A lower bound worked in full for PCl₂⁻, (4e, 4o)

The model geometry is C2v, with these bond lengths in Å: each P–Cl 2.18. Angle: Cl1–P–Cl2 100°. H is the Coulomb Hamiltonian of 4 electrons in the 4 natural orbitals of a ¹A₁ CASSCF/cc-pVTZ solution, with 23 inner orbitals (10 a₁, 2 a₂, 4 b₁, 7 b₂) kept full.

Orbitals (C2v labels; main atomic weights):
1 (b₂): σ(P–Cl); Cl 3p 74%, P 3p 23%
2 (a₁): on P; P 3s 54%, P 3p 27%
3 (b₂): σ*(P–Cl); P 3p 68%, Cl 3p 17%, non-valence 11%
4 (a₁): σ*(P–Cl); P 3p 45%, Cl 3p 17%, non-valence 30%

With E_pq = Σ_σ a†_pσ a_qσ, and leaving out the constant energy of the nuclei and inner orbitals, H = Σ h_pq E_pq + ½ Σ (pq|rs)(E_pq E_rs − δ_qr E_ps). The integrals below, rounded to whole millihartrees (mEh), define this finite model, whose lower bounds say nothing about the continuum. Those not related to them by permutation symmetry are zero.
h₁₁ = −1242, h₂₂ = −1231, h₃₃ = −897, h₄₄ = −803, h₁₃ = −89, h₂₄ = −60
(11|11) = 355, (22|22) = 419, (33|33) = 445, (44|44) = 418, (11|22) = 281, (11|33) = 301, (11|44) = 300, (22|33) = 412, (22|44) = 403, (33|44) = 391
(12|12) = 28, (13|13) = 43, (14|14) = 24, (23|23) = 88, (24|24) = 91, (34|34) = 29
(11|13) = −13, (11|24) = −27, (12|14) = −22, (12|34) = 18, (13|22) = 55, (13|24) = 34, (13|33) = 66, (13|44) = 42, (14|23) = 11, (14|34) = −8, (22|24) = 90, (23|34) = 5, (24|33) = 72, (24|44) = 79

Enclose its lowest singlet energy E by a trial state and a certificate short enough to check.

Energy bounds are rounded outwards (lower ones down, upper ones up), and floors on eigenvalues and the certificate's constant are rounded down. Gaps come from the printed energies.

The determinant Φ with occupations |2200⟩ has E₀ = 2h₁₁ + 2h₂₂ + (11|11) + (22|22) + 4(11|22) − 2(12|12) = −3104. These orthogonal functions have its spin:
E₃₂²Φ/2, with coupling to Φ (23|23) = 88, lies −2h₂₂ + 2h₃₃ − (22|22) + (33|33) − 4(11|22) + 4(11|33) + 2(12|12) − 2(13|13) = 744 above it
E₄₂²Φ/2, with coupling to Φ (24|24) = 91, lies −2h₂₂ + 2h₄₄ − (22|22) + (44|44) − 4(11|22) + 4(11|44) + 2(12|12) − 2(14|14) = 939 above it
E₃₁E₄₂Φ, with squared norm 4 and coupling to Φ 4(13|24) − 2(14|23) = 114
E₃₁²Φ/2, with coupling to Φ (13|13) = 43
E₄₁²Φ/2, with coupling to Φ (14|14) = 24
On Φ and these, H − E₀ has the lower triangle [0; 88, 744; 91, 29, 939; 114, −58, 100, 4274; 43, 28, 0, 100, 1184; 24, 0, 28, −58, 29, 1303]. The coefficients 1, −0.11, −0.09, −0.03, −0.03, −0.02 give E ≤ −3104 − 22.9161/1.0251 ≤ −3126.35. Full CI, which is numerically exact, gives E ≤ −3127.336, so the correlation energy E₀ − E is 23.336 mEh.

On 4 electrons, H is a sum over pairs of K = (h + h′)/3 + v, where h and h′ act on the pair's two electrons and v is their repulsion. A singlet has on average 3 singlet and 3 triplet pairs. Each costs at least K's lowest eigenvalue for its spin (the D condition). The normalized pair 11 has 2×(−1242)/3 + 355 = −473.0, and 12 has (−1242 − 1231)/3 + 281 ± 28. Here are K's blocks, as rounded lower triangles, each with a floor on its eigenvalues that was proved by exact elimination.
Singlet 11, 13, 22, 24, 33, 44: [−473.0; −60.3, −369.0; 28.0, 0, −401.7; −31.1, 29.0, 99.0, −184.0; 43.0, 51.4, 88.0, 7.1, −153.0; 24.0, −11.3, 91.0, 83.4, 29.0, −117.3] ≥ −515.8
Singlet 12, 14, 23, 34: [−515.3; −69.0, −357.7; 25.3, 52.0, −209.3; 45.0, 4.3, 57.0, −146.7] ≥ −549.9
Triplet 12, 14, 23, 34: [−571.3; −25.0, −405.7; −25.3, −16.0, −385.3; 23.0, 20.3, −47.0, −204.7] ≥ −580.0
Triplet 13, 24: [−455.0; 7.0, −366.0] ≥ −455.6
So E ≥ −3×549.9 − 3×580.0 = −3389.7, a gap of 1124% of the correlation energy.

Holes give the Q condition. The full shell has the Fock elements F₁₁ = −1242 + 355 + 2×281 − 28 + 2×301 − 43 + 2×300 − 24 = 782, F₂₂ = −1231 + 419 + 2×281 − 28 + 2×412 − 88 + 2×403 − 91 = 1173, F₃₃ = −897 + 445 + 2×301 − 43 + 2×412 − 88 + 2×391 − 29 = 1596, F₄₄ = −803 + 418 + 2×300 − 24 + 2×403 − 91 + 2×391 − 29 = 1659, F₁₃ = 166 and F₂₄ = 216, and the energy tr(h + F) = 1037. Its 4 holes have −F for h and the same repulsion, and form 3 singlet and 3 triplet pairs.
Singlet 11, 13, 22, 24, 33, 44: [−166.3; −96.6, −448.7; 28.0, 0, −363.0; −31.1, 29.0, 25.5, −450.0; 43.0, 15.1, 88.0, 7.1, −619.0; 24.0, −11.3, 91.0, 9.9, 29.0, −688.0] ≥ −713.1
Singlet 12, 14, 23, 34: [−342.7; −121.0, −489.7; −0.3, 52.0, −423.0; 45.0, −21.3, 5.0, −665.0] ≥ −671.6
Triplet 12, 14, 23, 34: [−398.7; −77.0, −537.7; 0.3, −16.0, −599.0; 23.0, −5.3, 5.0, −723.0] ≥ −724.9
Triplet 13, 24: [−534.7; 7.0, −632.0] ≥ −632.6
So E ≥ 1037 − 3×713.1 − 3×724.9 = −3277.0, a gap of 641%.

Subtracting squares first does better. Let γ_pq = ⟨E_pq⟩ and Γ_pq,rs = Σ_στ ⟨a†_pσ a†_qτ a_sτ a_rσ⟩ = Γ_qp,sr = Γ_rs,pq in a real state, so that ⟨H⟩ = Σ h_pq γ_pq + ½ Σ (pr|qs) Γ_pq,rs. ‖B‖² is ⟨B†B⟩ summed over any spin components, P†_pq = a†_p↑a†_q↓ + a†_q↑a†_p↓ (one term if p = q), and σ_pq = a†_p σ a_q with Pauli's matrices.
s₁ = ‖P†₁₁ − 0.71P†₁₃ − 0.26P†₂₄ + 0.03P†₄₄‖² = 2.1443 − 1.5041γ₁₁ − 0.0676γ₂₂ − 0.5041γ₃₃ − 0.0685γ₄₄ + 1.42γ₁₃ + 0.0156γ₂₄ + 0.5Γ₁₁,₁₁ + 0.5041Γ₁₃,₁₃ + 0.5041Γ₁₃,₃₁ + 0.0676Γ₂₄,₂₄ + 0.0676Γ₂₄,₄₂ + 0.00045Γ₄₄,₄₄ − 1.42Γ₁₁,₁₃ − 0.52Γ₁₁,₂₄ + 0.03Γ₁₁,₄₄ + 0.3692Γ₁₃,₂₄ + 0.3692Γ₁₃,₄₂ − 0.0426Γ₁₃,₄₄ − 0.0156Γ₂₄,₄₄
s₂ = ‖P†₂₂ + 0.31P†₁₁ + 0.13P†₃₃ + 0.09P†₄₄‖² = 1.1211 − 0.0961γ₁₁ − γ₂₂ − 0.0169γ₃₃ − 0.0081γ₄₄ + 0.04805Γ₁₁,₁₁ + 0.5Γ₂₂,₂₂ + 0.00845Γ₃₃,₃₃ + 0.00405Γ₄₄,₄₄ + 0.31Γ₁₁,₂₂ + 0.0403Γ₁₁,₃₃ + 0.0279Γ₁₁,₄₄ + 0.13Γ₂₂,₃₃ + 0.09Γ₂₂,₄₄ + 0.0117Γ₃₃,₄₄
s₃ = ‖P†₁₂ − 0.54P†₁₄ + 0.08P†₃₄‖² = 2.596 − 1.2916γ₁₁ − γ₂₂ − 0.0064γ₃₃ − 0.298γ₄₄ + 0.0864γ₁₃ + 1.08γ₂₄ + Γ₁₂,₁₂ + Γ₁₂,₂₁ + 0.2916Γ₁₄,₁₄ + 0.2916Γ₁₄,₄₁ + 0.0064Γ₃₄,₃₄ + 0.0064Γ₃₄,₄₃ − 1.08Γ₁₂,₁₄ + 0.16Γ₁₂,₃₄ − 1.08Γ₁₂,₄₁ + 0.16Γ₁₂,₄₃ − 0.0864Γ₁₄,₃₄ − 0.0864Γ₁₄,₄₃
s₄ = ‖σ₁₂ + 0.4σ₂₁ + 0.29σ₃₄ + 0.2σ₄₃‖² = 0.48γ₁₁ + 3γ₂₂ + 0.12γ₃₃ + 0.2523γ₄₄ − 2.32Γ₁₂,₁₂ − 1.16Γ₁₂,₂₁ − 0.2482Γ₃₄,₃₄ − 0.1241Γ₃₄,₄₃ − 2.4Γ₁₁,₂₂ − 0.632Γ₁₃,₂₄ − 1.264Γ₁₃,₄₂ − 0.74Γ₁₄,₂₃ − 1.48Γ₁₄,₃₂ − 0.348Γ₃₃,₄₄
s₅ = ‖σ₂₂ − 0.62σ₂₄ + 0.05σ₄₂‖² = 3.0075γ₂₂ + 1.1532γ₄₄ − 3.72γ₂₄ − 3Γ₂₂,₂₂ − 0.7738Γ₂₄,₂₄ − 0.3869Γ₂₄,₄₂ + 3.42Γ₂₂,₂₄ + 0.186Γ₂₂,₄₄
s₆ = ‖E₁₂ + 0.85E₁₄ + 0.63E₃₄ − 0.32E₄₃‖² = γ₂₂ + 0.1024γ₃₃ + 1.1194γ₄₄ + 1.7γ₂₄ + Γ₁₂,₂₁ + 0.7225Γ₁₄,₄₁ + 0.4993Γ₃₄,₄₃ + 1.7Γ₁₂,₄₁ − 0.64Γ₁₃,₂₄ − 0.544Γ₁₃,₄₄ + 1.26Γ₁₄,₂₃ + 1.071Γ₁₄,₄₃ − 0.4032Γ₃₃,₄₄
s₇ = ‖E₂₄ + 0.59E₁₃ + 0.14E₄₂ + 0.12E₃₁‖² = 0.0144γ₁₁ + 0.0196γ₂₂ + 0.3481γ₃₃ + γ₄₄ + 0.3625Γ₁₃,₃₁ + 1.0196Γ₂₄,₄₂ + 0.1416Γ₁₁,₃₃ + 0.4052Γ₁₂,₃₄ + 1.2136Γ₁₄,₃₂ + 0.28Γ₂₂,₄₄
s₈ = ‖E₁₄ − 0.84E₃₄ + 0.66E₄₃ − 0.11E₁₂‖² = 0.0121γ₂₂ + 0.4356γ₃₃ + 1.7056γ₄₄ − 0.22γ₂₄ + 0.0121Γ₁₂,₂₁ + Γ₁₄,₄₁ + 1.1412Γ₃₄,₄₃ − 0.22Γ₁₂,₄₁ − 0.1452Γ₁₃,₂₄ + 1.32Γ₁₃,₄₄ + 0.1848Γ₁₄,₂₃ − 1.68Γ₁₄,₄₃ − 1.1088Γ₃₃,₄₄

In ⟨H⟩ − 94s₁ − 386.8s₂ − 86.6s₃ − 39.3s₄ − 37.9s₅ − 33s₆ − 89s₇ − 19s₈, these coefficients change:
constant: −2.1443×94 − 1.1211×386.8 − 2.596×86.6 ≥ −860.02
γ₁₁: −1242 + 1.5041×94 + 0.0961×386.8 + 1.2916×86.6 − 0.48×39.3 − 0.0144×89 ≈ −971.74
γ₂₂: −1231 + 0.0676×94 + 386.8 + 86.6 − 3×39.3 − 3.0075×37.9 − 33 − 0.0196×89 − 0.0121×19 ≈ −1018.1
γ₃₃: −897 + 0.5041×94 + 0.0169×386.8 + 0.0064×86.6 − 0.12×39.3 − 0.1024×33 − 0.3481×89 − 0.4356×19 ≈ −889.88
γ₄₄: −803 + 0.0685×94 + 0.0081×386.8 + 0.298×86.6 − 0.2523×39.3 − 1.1532×37.9 − 1.1194×33 − 89 − 1.7056×19 ≈ −979.59
γ₁₃: −178 − 1.42×94 − 0.0864×86.6 ≈ −318.96
γ₂₄: −120 − 0.0156×94 − 1.08×86.6 + 3.72×37.9 − 1.7×33 + 0.22×19 ≈ −125.93
Γ₁₁,₁₁: 177.5 − 0.5×94 − 0.04805×386.8 ≈ 111.91
Γ₁₂,₁₂: 281 − 86.6 + 2.32×39.3 ≈ 285.58
Γ₁₂,₂₁: 28 − 86.6 + 1.16×39.3 − 33 − 0.0121×19 ≈ −46.24
Γ₁₃,₁₃: 301 − 0.5041×94 ≈ 253.61
Γ₁₃,₃₁: 43 − 0.5041×94 − 0.3625×89 ≈ −36.65
Γ₁₄,₁₄: 300 − 0.2916×86.6 ≈ 274.75
Γ₁₄,₄₁: 24 − 0.2916×86.6 − 0.7225×33 − 19 ≈ −44.1
Γ₂₂,₂₂: 209.5 − 0.5×386.8 + 3×37.9 = 129.8
Γ₂₄,₂₄: 403 − 0.0676×94 + 0.7738×37.9 ≈ 425.97
Γ₂₄,₄₂: 91 − 0.0676×94 + 0.3869×37.9 − 1.0196×89 ≈ 8.56
Γ₃₃,₃₃: 222.5 − 0.00845×386.8 ≈ 219.23
Γ₃₄,₃₄: 391 − 0.0064×86.6 + 0.2482×39.3 ≈ 400.2
Γ₃₄,₄₃: 29 − 0.0064×86.6 + 0.1241×39.3 − 0.4993×33 − 1.1412×19 ≈ −4.84
Γ₄₄,₄₄: 209 − 0.00045×94 − 0.00405×386.8 ≈ 207.39
Γ₁₁,₁₃: −26 + 1.42×94 = 107.48
Γ₁₁,₂₂: 28 − 0.31×386.8 + 2.4×39.3 ≈ 2.41
Γ₁₁,₂₄: −44 + 0.52×94 = 4.88
Γ₁₁,₃₃: 43 − 0.0403×386.8 − 0.1416×89 ≈ 14.81
Γ₁₁,₄₄: 24 − 0.03×94 − 0.0279×386.8 ≈ 10.39
Γ₁₂,₁₄: −54 + 1.08×86.6 ≈ 39.53
Γ₁₂,₃₄: 68 − 0.16×86.6 − 0.4052×89 ≈ 18.08
Γ₁₂,₄₁: −44 + 1.08×86.6 − 1.7×33 + 0.22×19 ≈ −2.39
Γ₁₂,₄₃: 22 − 0.16×86.6 ≈ 8.14
Γ₁₃,₂₄: 36 − 0.3692×94 + 0.632×39.3 + 0.64×33 + 0.1452×19 ≈ 50.01
Γ₁₃,₄₂: 22 − 0.3692×94 + 1.264×39.3 ≈ 36.97
Γ₁₃,₄₄: −16 + 0.0426×94 + 0.544×33 − 1.32×19 ≈ −19.12
Γ₁₄,₂₃: 36 + 0.74×39.3 − 1.26×33 − 0.1848×19 ≈ 19.99
Γ₁₄,₃₂: 68 + 1.48×39.3 − 1.2136×89 ≈ 18.15
Γ₁₄,₃₄: 84 + 0.0864×86.6 ≈ 91.48
Γ₁₄,₄₃: −16 + 0.0864×86.6 − 1.071×33 + 1.68×19 ≈ −11.94
Γ₂₂,₂₄: 180 − 3.42×37.9 ≈ 50.38
Γ₂₂,₃₃: 88 − 0.13×386.8 ≈ 37.72
Γ₂₂,₄₄: 91 − 0.09×386.8 − 0.186×37.9 − 0.28×89 ≈ 24.22
Γ₂₄,₄₄: 158 + 0.0156×94 ≈ 159.47
Γ₃₃,₄₄: 29 − 0.0117×386.8 + 0.348×39.3 + 0.4032×33 + 1.1088×19 ≈ 72.52
Sharing each, unrounded, among its equal moments gives new integrals, and a new K.
Singlet 11, 13, 22, 24, 33, 44: [−424.00; 0.82, −403.57; 2.41, 0, −419.14; 3.45, 43.49, 5.94, −231.36; 14.81, 18.16, 37.72, 7.07, −154.79; 10.39, −13.52, 24.22, 83.08, 72.52, −238.28] ≥ −425.70
Singlet 12, 14, 23, 34: [−423.95; −2.42, −419.79; 1.84, 19.07, −135.99; 13.11, −13.39, 56.01, −227.79] ≥ −425.49
Triplet 12, 14, 23, 34: [−331.46; −0.03, −331.60; −1.84, 0.92, −311.99; 4.97, −1.45, −46.01, −218.12] ≥ −331.74
Triplet 13, 24: [−330.27; 6.52, −248.49] ≥ −330.80
So E ≥ −860.02 − 3×425.70 − 3×331.74 = −3132.34, a gap of 21%, and with the short trial state −3132.34 ≤ E ≤ −3126.35.

What each square buys, with the weights optimized afresh each time:
square | E ≥ with those up to it | E ≥ with all but it
s₁ | −3253.0 | −3223.6
s₂ | −3226.0 | −3252.9
s₃ | −3223.4 | −3215.2
s₄ | −3210.6 | −3222.8
s₅ | −3177.9 | −3210.6
s₆ | −3148.5 | −3175.2
s₇ | −3133.7 | −3148.4
s₈ | −3130.7 | −3133.7

A semidefinite program over all squares of aa, a†a† and a†a (DQG) certifies −3127.626 (a gap of 1.2%, in 0.03 s). Adding T1 and T2′, the sums of two squares of cubic operators whose three-electron terms cancel, gives −3127.337 (exact but for rounding).